The anatomy of a DQG certificate for cyclopentadienone (C₅H₄O), (12e, 11o)

The model geometry is planar C2v, with these bond lengths in Å: C1–O 1.20; C1–C2, C1–C5 1.50; C2–C3, C4–C5 1.33; C3–C4 1.48; C2–H1, C5–H4 1.07; C3–H2, C4–H3 1.08. Angles: C5–C1–C2 105°, H1–C2–C1 123°, H2–C3–C2 128°. H is the Coulomb Hamiltonian of 12 electrons in the 11 natural orbitals of a ¹A₁ CASSCF/cc-pVDZ solution, with 15 inner orbitals (8 a₁, 7 b₂) kept full. This finite model is defined by its integrals in double precision, and its lower bounds say nothing about the continuum.

Orbitals (C2v labels; main atomic weights):
1 (a₁): on O; O 2s 82%, O 2p 9%
2 (a₁): σ(C3–C4); C3/C4 2p 63%, C3/C4 2s 16%
3 (a₁): σ(C1–O); O 2p 53%, C1 2p 20%
4 (b₁): π(C–O, C–C); C1 2p 31%, O 2p 30%, C2/C5 2p 21%
5 (b₁): π(C–O, C–C); C3/C4 2p 42%, O 2p 34%
6 (a₂): π(C2–C3, C4–C5); C2/C5 2p 64%, C3/C4 2p 35%
7 (b₁): mixed π; C2/C5 2p 41%, C3/C4 2p 37%
8 (a₂): π*(C–C); C3/C4 2p 64%, C2/C5 2p 36%
9 (b₁): π*(C–O, C–C); C1 2p 50%, O 2p 22%
10 (a₁): σ*(C1–O); C1 2p 28%, C1 2s 24%, O 2p 23%, non-valence 10%
11 (b₂): σ*(C3–C4); C3/C4 2p 61%, C3/C4 2s 35%

The determinant Φ with occupations |22222200000⟩ lies at −266.5002 hartree. E is H's lowest singlet eigenvalue, in millihartree (mEh) from there, and −E will be called the correlation energy. Which spin and symmetry blocks of the D, Q and G conditions carry the lower bound, and which squares hold its slack?

Energy bounds are rounded outwards (lower ones down, upper ones up). The gaps and percentages that follow come from the printed numbers, except the channels' shares in Φ and Ψ, which are rounded to add up to 100%.

⟨H⟩ is linear in the one- and two-electron density matrices (the moments), so its minimum under conditions that every state obeys is a lower bound, here certified in interval arithmetic. The minimizing moments are called the optimum. With annihilators a, occupations n = a†a and their total N, ⟨B†B⟩ ≥ 0 for any linear combination B of monomials aa (D), a†a† (Q) or a†a (G). The moments are spin-invariant, and obey the sum rules ⟨X(N − 12)⟩ = ⟨XS_z⟩ = 0 for X = 1 or a†a. So the 12 electrons form 21 singlet and 45 triplet pairs, and the 10 holes 15 and 30. The singlet operators are P(p,q) = (a_p↑a_q↓ + a_q↑a_p↓)/√2, P(p,p) = a_p↑a_p↓ and C(p,q) = (a†_p↑a_q↑ + a†_p↓a_q↓)/√2, and the triplets are represented by R(p,q) = a_p↑a_q↑ and M(p,q) = a†_p↑a_q↓. Each condition thus splits into a singlet and a triplet channel, which are matrices with a row for each operator.

Full CI (15,472 ¹A₁ functions) gives a state Ψ with the leading weights |22222200000⟩ 0.865, |22222020000⟩ 0.022, |22221111000⟩ 0.021, |22212111000⟩ 0.011, |22220220000⟩ 0.0094, |22211210100⟩ 0.0087 and occupations 1.998, 1.982, 1.980, 1.948, 1.919, 1.889, 0.130, 0.065, 0.051, 0.020, 0.018. Ψ proves E ≤ −153.43 and is numerically exact, so a lower bound's gap to that is its own slack. DQG gives E ≥ −170.34 in 1.0 s, a gap of 16.91 mEh, or 11% of the correlation energy.

The multipliers found write H − L = Σ w B†B, with L the bound and w ≥ 0 in mEh, up to the sum rules and the spin average. So in Φ the squares add up to −L = 170.34 mEh. These are the largest, with the leading terms of each normalized B (all such details are uncertified).
block | terms of B that annihilate Φ | its other terms | w | ⟨B†B⟩ in Φ | product
G singlet A₁ | 0.70 C(3,10) + 0.34 C(2,10) − 0.25 C(11,11) + … | −0.16 C(2,2) + 0.08 C(4,4) + 0.08 C(9,5) + 0.08 C(9,4) + 0.07 C(7,4) + … | 1302 | 0.024 | 31.2
G singlet A₁ | 0.38 C(3,10) + 0.34 C(11,11) − 0.33 C(10,10) + … | −0.22 C(1,1) + 0.21 C(2,2) − 0.19 C(3,3) + 0.18 C(6,6) + 0.06 C(7,5) + … | 2406 | 0.011 | 26.5
G singlet B₂ | 0.82 C(2,11) − 0.39 C(3,11) − 0.19 C(7,8) + … | 0.08 C(11,2) − 0.07 C(8,5) − 0.04 C(11,3) + 0.04 C(8,4) − 0.02 C(7,6) + … | 1119 | 0.016 | 17.9
G singlet A₁ | 0.40 C(6,8) − 0.40 C(4,7) − 0.37 C(5,9) + … | −0.27 C(6,6) + 0.22 C(2,2) + 0.15 C(3,3) + 0.10 C(8,6) − 0.09 C(4,4) + … | 517 | 0.021 | 10.9
That is 51% of the sum.

In Ψ they add up to the gap, and the bound would be exact if every B annihilated Ψ. These are the largest there.
block | terms of B that annihilate Φ | its other terms | w | ⟨B†B⟩ in Ψ | product
G singlet B₁ | 0.54 C(2,5) − 0.40 C(11,8) − 0.36 C(2,4) + … | 0.03 C(7,2) − 0.02 C(7,3) − 0.02 C(11,6) + … | 183 | 0.0046 | 0.842
G singlet B₂ | 0.82 C(2,11) − 0.39 C(3,11) − 0.19 C(7,8) + … | 0.08 C(11,2) − 0.07 C(8,5) − 0.04 C(11,3) + 0.04 C(8,4) − 0.02 C(7,6) + … | 1119 | 0.00073 | 0.817
G singlet B₂ | 0.57 C(8,9) − 0.53 C(6,7) − 0.36 C(4,8) + … | −0.07 C(7,6) + 0.04 C(8,5) + 0.04 C(9,6) − 0.02 C(11,2) + 0.01 C(8,4) + … | 58.8 | 0.013 | 0.764
G singlet A₁ | 0.38 C(3,10) + 0.34 C(11,11) − 0.33 C(10,10) + … | −0.22 C(1,1) + 0.21 C(2,2) − 0.19 C(3,3) + 0.18 C(6,6) + 0.06 C(7,5) + … | 2406 | 0.00030 | 0.722
That is 19% of the sum.

Each channel's share of those two sums, over all its squares before rounding, and the bound without it:
channel | rows | in Φ | in Ψ | E ≥ without it | factor on the gap
D singlet | 66 | 7% | 5% | −174.1 | ×1.22
D triplet | 55 | < 1% | 11% | −171.96 | ×1.10
Q singlet | 66 | 8% | 7% | −179.9 | ×1.57
Q triplet | 55 | < 1% | 4% | −170.78 | ×1.03
G singlet | 121 | 66% | 55% | −2180 | ×120
G triplet | 121 | 19% | 18% | −187.2 | ×2.00

Without the G singlet, the optimum violates G, for example on orbitals 1 [on O], 10 [σ*(C1–O)] and 11 [σ*(C3–C4)]. Take B₁ = a†₁₀↓a₁₁↓ and B₂ = a†₁↑a₁₁↑.
rounded mean of | Ψ | optimum
B₁†B₁ = (1−n₁₀↓)n₁₁↓ = n₁₁↓ − n₁₀↓n₁₁↓ | 0.009 | 0.056
B₂†B₂ = (1−n₁↑)n₁₁↑ = n₁₁↑ − n₁↑n₁₁↑ | 0.000 | −0.017
B₁†B₂ = a†₁₁↓a₁₀↓a†₁↑a₁₁↑ = −a†₁↑a†₁₁↓a₁₁↑a₁₀↓ | 0.000 | 0.265
The last column's −0.017 for B₂ is already impossible, and the cross term makes it worse. For B = B₁ − B₂, ⟨B†B⟩ = 0.056 − 0.017 − 2×0.265 = −0.491, against 0.009 in Ψ.

Without the G triplet, the optimum violates G, for example on orbitals 2 [σ(C3–C4)] and 11 [σ*(C3–C4)]. Take B₁ = a†₂↑a₂↓ and B₂ = a†₁₁↑a₁₁↓.
rounded mean of | Ψ | optimum
B₁†B₁ = (1−n₂↑)n₂↓ = n₂↓ − n₂↑n₂↓ | 0.005 | 0.002
B₂†B₂ = (1−n₁₁↑)n₁₁↓ = n₁₁↓ − n₁₁↑n₁₁↓ | 0.003 | −0.002
B₁†B₂ = a†₂↓a₂↑a†₁₁↑a₁₁↓ = a†₂↓a†₁₁↑a₁₁↓a₂↑ | −0.001 | −0.006
The last column's −0.002 for B₂ is already impossible, and the cross term makes it worse. For B = B₁ + B₂, ⟨B†B⟩ = 0.002 − 0.002 − 2×0.006 = −0.012, against 0.006 in Ψ.

Without the Q singlet, the optimum violates Q, for example on orbitals 2 [σ(C3–C4)], 5 [π(C–O, C–C)] and 7 [mixed π]. Take B₁ = a†₇↑a†₇↓, B₂ = a†₅↑a†₅↓ and B₃ = a†₂↑a†₂↓.
rounded mean of | Ψ | optimum
B₁†B₁ = (1−n₇↑)(1−n₇↓) = 1 − n₇↑ − n₇↓ + n₇↑n₇↓ | 0.907 | 0.881
B₂†B₂ = (1−n₅↑)(1−n₅↓) = 1 − n₅↑ − n₅↓ + n₅↑n₅↓ | 0.017 | 0.016
B₃†B₃ = (1−n₂↑)(1−n₂↓) = 1 − n₂↑ − n₂↓ + n₂↑n₂↓ | 0.005 | 0.005
B₁†B₂ = a₇↓a₇↑a†₅↑a†₅↓ = a†₅↑a†₅↓a₇↓a₇↑ | −0.095 | −0.134
B₁†B₃ = a₇↓a₇↑a†₂↑a†₂↓ = a†₂↑a†₂↓a₇↓a₇↑ | −0.011 | −0.082
B₂†B₃ = a₅↓a₅↑a†₂↑a†₂↓ = a†₂↑a†₂↓a₅↓a₅↑ | 0.002 | −0.006
For B = B₁ + 3B₂ + 3B₃, the last column gives ⟨B†B⟩ = 0.881 + 9×0.016 + 9×0.005 − 6×0.134 − 6×0.082 − 18×0.006 = −0.334, against 0.505 in Ψ.

Without the D singlet, the optimum violates D, for example on orbitals 6 [π(C2–C3, C4–C5)], 8 [π*(C–C)] and 9 [π*(C–O, C–C)]. Take B₁ = a₆↓a₆↑, B₂ = a₉↓a₉↑ and B₃ = a₈↓a₈↑.
rounded mean of | Ψ | optimum
B₁†B₁ = n₆↑n₆↓ | 0.9258 | 0.9175
B₂†B₂ = n₉↑n₉↓ | 0.0112 | 0.0177
B₃†B₃ = n₈↑n₈↓ | 0.0123 | 0.0171
B₁†B₂ = a†₆↑a†₆↓a₉↓a₉↑ | −0.0199 | −0.0610
B₁†B₃ = a†₆↑a†₆↓a₈↓a₈↑ | −0.0794 | −0.0933
B₂†B₃ = a†₉↑a†₉↓a₈↓a₈↑ | 0.0023 | −0.0082
For B = B₁ + 4B₂ + 5B₃, the last column gives ⟨B†B⟩ = 0.9175 + 16×0.0177 + 25×0.0171 − 8×0.0610 − 10×0.0933 − 40×0.0082 = −0.1208, against 0.5513 in Ψ.

Without the D triplet, the optimum violates D, for example on orbitals 2 [σ(C3–C4)], 3 [σ(C1–O)] and 11 [σ*(C3–C4)]. Take B₁ = a₁₁↑a₃↑ and B₂ = a₁₁↑a₂↑.
rounded mean of | Ψ | optimum
B₁†B₁ = n₃↑n₁₁↑ | 0.0074 | 0.0060
B₂†B₂ = n₂↑n₁₁↑ | 0.0023 | 0.0003
B₁†B₂ = n₁₁↑a†₃↑a₂↑ | 0.0033 | 0.0038
In the last column the cross term's size exceeds the Cauchy–Schwarz limit √(0.0060×0.0003) = 0.0013. For B = B₁ − 2B₂, ⟨B†B⟩ = 0.0060 + 4×0.0003 − 4×0.0038 = −0.0080, against 0.0034 in Ψ.

Dropping a single symmetry block of G gives these lower bounds, and factors on the gap.
symmetry | rows | singlet | triplet
A₁ | 37 | −2149 (×118) | −180.2 (×1.58)
A₂ | 24 | −171.74 (×1.08) | −170.34 (×1.00)
B₁ | 36 | −177.5 (×1.42) | −170.51 (×1.01)
B₂ | 24 | −330.0 (×10.4) | −176.1 (×1.34)